Density-matrix conditions for [5]radialene in the Pariser–Parr–Pople model

The molecule is C₁₀H₁₀, with the SMILES C=C1C(=C)C(=C)C(=C)C1=C. Its 10 carbons, numbered in that order, have one π orbital each, and the 10 bonds are 1–2–3–4, 5–6, 7–8, 9–10, 2–9, 3–5, 5–7 and 7–9. The Hamiltonian is H = −t Σ hᵢⱼ + U Σ nᵢ↑nᵢ↓ + Σ Vᵢⱼ(nᵢ − 1)(nⱼ − 1), where hᵢⱼ = Σσ (c†ᵢσ cⱼσ + h.c.) hops along a bond. Here t = 2.4 eV and U = 11.13 eV. The geometry is idealized as flat, with bonds of 1.4 Å, regular rings and radial bonds from the rings. The last sum has each pair of atoms once. At r Å apart, Vᵢⱼ is the Mataga–Nishimoto form U/(1 + Ur/14.4) rounded to 0.01 eV, which at the shortest distances gives 5.35 eV at 1.40 Å, 4.05 eV at 2.265 Å and 3.80 eV at 2.495 Å.

We bound E₀, the lowest energy of this finite lattice model with 10 π electrons and any spin, by minimizing ⟨H⟩ under conditions that every two-electron density matrix obeys. The dual solutions are verified in interval arithmetic.

Bounds are rounded outwards (lower ones down, upper ones up). Gaps, gains and their percentages come from the printed numbers.

The Hückel levels are −5.794, −3.254 (twice), −1.145 (twice), 0.994, 1.770 (twice) and 5.029 (twice) eV, so 10 free electrons close a shell below a gap of 2.139 eV. The best determinant found, which breaks spin symmetry with |n↑ − n↓| up to 0.73, gives E₀ ≤ −14.930 eV and a Lanczos vector of spin 0 over 63,504 determinants gives E₀ ≤ −17.570 eV, a correlation energy of 2.640 eV.

Averaged over spin rotations and the 10 permutations of the atoms that preserve H, the one- and two-electron density matrices have 306 distinct entries, which fix ⟨H⟩ and are tied by ⟨Σnᵢ⟩ = 10 and ⟨c†c(Σnᵢ − 10)⟩ = 0. Condition D asks for ⟨A†A⟩ ≥ 0 for every combination A of products cc, which gives blocks of 55 singlet and 45 triplet pairs. Alone, it lets all 45 electron pairs take the ground state of two electrons with the one-body terms divided by 9, after the products of charges are expanded. That energy is at least −5.4000 eV for a singlet and −5.3263 eV for a triplet, so E₀ ≥ 169.2 + 45×(−5.4000) = −73.8000 eV. This puts 5.93 electrons in one orbital.

Q does the same for c†c†, and G for c†c less a constant, with 100 charge and 100 spin operators. T1 and T2 ask for ⟨A†A + AA†⟩ ≥ 0 with A made of ccc or of c†cc, in which three-electron terms cancel; T2 has 1000 spin-½ and 450 spin-3/2 operators. Symmetry splits the blocks further.

conditions | largest block | seconds | E₀ ≥ | gap/correlation energy
DQ | 31 | 0.6 | −37.351 | 749%
DG | 52 | 2.1 | −18.096 | 20%
DQG | 52 | 2.3 | −18.004 | 16%
DQG + T1 | 166 | 12 | −17.735 | 6.3%
DQG + T2 terms within a bond | 52 | 2.4 | −18.004 | 16%
DQG + T2 terms on any two atoms | 144 | 4.2 | −17.818 | 9.4%
DQG + T1 + T2 | 504 | 210 | −17.651 | 3.1%

The optima found violate the missing conditions by these lowest eigenvalues, for A with a unit vector of coefficients over distinct products of spin orbitals.

optimum | Q (singlet, triplet) | G (charge, spin) | T1 (spin ½, 3/2) | T2 (spin ½, 3/2)
D | −2.9, −2.9 | −13, −24 | −3.9, −3.9 | −24, −24
DQ | imposed | −4.0, −1.6 | −0.50, −0.50 | −3.9, −2.8
DG | −0.048, −0.014 | imposed | −0.055, −0.022 | −0.071, −0.043
DQG | imposed | imposed | −0.033, −0.013 | −0.065, −0.032
DQG + T1 | imposed | imposed | imposed | −0.0085, −0.0050

A most violated T2 operator at the DQG optimum has 1%, 52% and 47% of its weight on one, two and three atoms. Of the 0.353 eV that T1 and T2 gain together, T1 alone brings 76% and T2 within bonds 0%. Taking one block out of DQG lowers its unrounded bound (in eV) by 14.494 for G's charge block, 0.484 for G's spin block, 0.077 for Q's singlets, 0.076 for D's singlets, 0.005 for D's triplets and 0.005 for Q's triplets. Some of the uncertified optimal moments compare with the symmetry-averaged trial state's as follows.

moment | DQ | DQG | all five | trial state
⟨n₁⟩ | 1.000 | 0.998 | 0.998 | 0.998
⟨n₂⟩ | 1.000 | 1.002 | 1.002 | 1.002
⟨n₁↑n₁↓⟩ | 0.000 | 0.106 | 0.114 | 0.116
⟨n₂↑n₂↓⟩ | 0.000 | 0.152 | 0.161 | 0.163
⟨h₁₂⟩ | 0.000 | 1.412 | 1.464 | 1.485
⟨h₂₃⟩ | 0.000 | 0.726 | 0.689 | 0.672
⟨S₁·S₂⟩ | 0.000 | −0.420 | −0.425 | −0.432
⟨S₂·S₃⟩ | 0.000 | −0.116 | −0.097 | −0.088
natural occupation 4 | 1.000 | 1.706 | 1.737 | 1.754
natural occupation 5 | 1.000 | 1.706 | 1.737 | 1.754
natural occupation 6 | 1.000 | 0.334 | 0.288 | 0.266
natural occupation 7 | 1.000 | 0.202 | 0.192 | 0.184

As the electron number N varies, the first three rungs give these lower bounds.

N | best determinant | trial spin | E₀ ≤ | DQ | DG | DQG | last gap/correlation energy
8 | −16.144 | 1 | −17.562 | −27.205 | −18.449 | −18.289 | 51%
9 | −17.140 | 1/2 | −19.262 | −34.218 | −20.664 | −20.430 | 55%
10 | −14.930 | 0 | −17.570 | −37.351 | −18.096 | −18.004 | 16%
11 | −6.119 | 1/2 | −8.241 | −22.964 | −10.025 | −9.316 | 51%
12 | 6.615 | 0 | 4.776 | −4.870 | 2.691 | 4.071 | 38%